Stability against breakup of charges (−1, −3, +3, +1) of masses (10, 2, 1, 1)

Four point charges move in continuous three-dimensional space, with H = Σ pᵢ²/2mᵢ + Σᵢ<ⱼ qᵢqⱼ/rᵢⱼ and ħ = 1. Particles 1 to 4 have charges −1, −3, +3, +1 and masses 10, 2, 1, 1. E is the bottom of the spectrum, at zero total momentum. Labels such as 13 name groups of particles. Is there a bound state, and by how much?

All bounds are rounded outwards (lower ones down, upper ones up). Percentages come from the printed numbers and, except the first trial function's, are rounded down.

By the HVZ theorem the continuum starts at the lowest breakup into two fragments. A trial energy proves binding only against lower bounds on those. A fragment with no attraction counts as 0, and a pair with attraction −g/r and ν = 1/mᵢ + 1/mⱼ has −g²/(2ν). Triples are bounded below by a verified local energy (Barta) or by their pairs. Upper bounds come from Gaussians or from their own breakups. Rounded outwards:
13: g = 3, ν = 1.1, energy [−4.09091, −4.09090]
14: g = 1, ν = 1.1, energy [−0.45455, −0.45454]
23: g = 9, ν = 1.5, energy −27
24: g = 3, ν = 1.5, energy −3
123: [−27.05344, −27.00000], not shown to be below its pair 23
124: [−3.00556, −3.00000], not shown to be below its pair 24
134: [−4.09744, −4.09090], not shown to be below its pair 13
234: [−27.04384, −27.00000], not shown to be below its pair 23

The breakups are:
fragments | their charges | energy
14 + 23 | 0, 0 | [−27.45455, −27.45454]
234 + 1 | +1, −1 | [−27.04384, −27.00000]
123 + 4 | −1, +1 | [−27.05344, −27.00000]
13 + 24 | +2, −2 | [−7.09091, −7.09090]
134 + 2 | +3, −3 | [−4.09744, −4.09090]
124 + 3 | −3, +3 | [−3.00556, −3.00000]
12 + 34 | −4, +4 | 0
The lowest is 14 + 23.

A first trial function is exp(−Σ aᵢⱼrᵢⱼ²), with a₁₃ = 0.014, a₁₄ = 0.23, a₂₃ = 10, a₂₄ = 0.0076 and the rest zero. Its kinetic energy is (3/2)Σaν ≈ (3/2)(0.014 × 1.1 + 0.23 × 1.1 + 10 × 1.5 + 0.0076 × 1.5) ≈ 22.92. Each ⟨1/r⟩ is √(8/(πΩ)), where Ω is the pair's resistance in a network of conductances aᵢⱼ: Ω₁₂ = 46.87, Ω₁₃ = 46.84, Ω₁₄ = 4.257, Ω₂₃ = 0.09995, Ω₂₄ = 48.12, Ω₃₄ = 48.10. The potential energy is 3 × 0.2331 − 3 × 0.2332 − 0.7734 − 9 × 5.048 − 3 × 0.2300 + 3 × 0.2301 ≈ −46.21. The total, about −23.29, is 15% short of −27.45455.

Sums of such Gaussians, with every aᵢⱼ locally optimized as a random search adds terms, under a growing cap on their widths, give in ball arithmetic the upper bounds U. Margins are relative, and rounded down.
Gaussians | U | margin below −27.45455 | seconds
1 | −23.302 | −15.2% | 0.08
3 | −27.221 | −0.851% | 0.3
8 | −27.427 | −0.101% | 0.7
20 | −27.45298 | −0.00572% | 1.6
60 | −27.45391 | −0.00234% | 3.2
200 | −27.45399 | −0.00204% | 12

The best U stays 5.5×10⁻⁴ above the fragments' upper bound, with ⟨r₃₄⟩ = 58 in the last trial state. So no binding is found, though these bounds don't exclude it. A separate splitting of H into triples gives E ≥ −27.554, so the binding energy is at most 0.0995.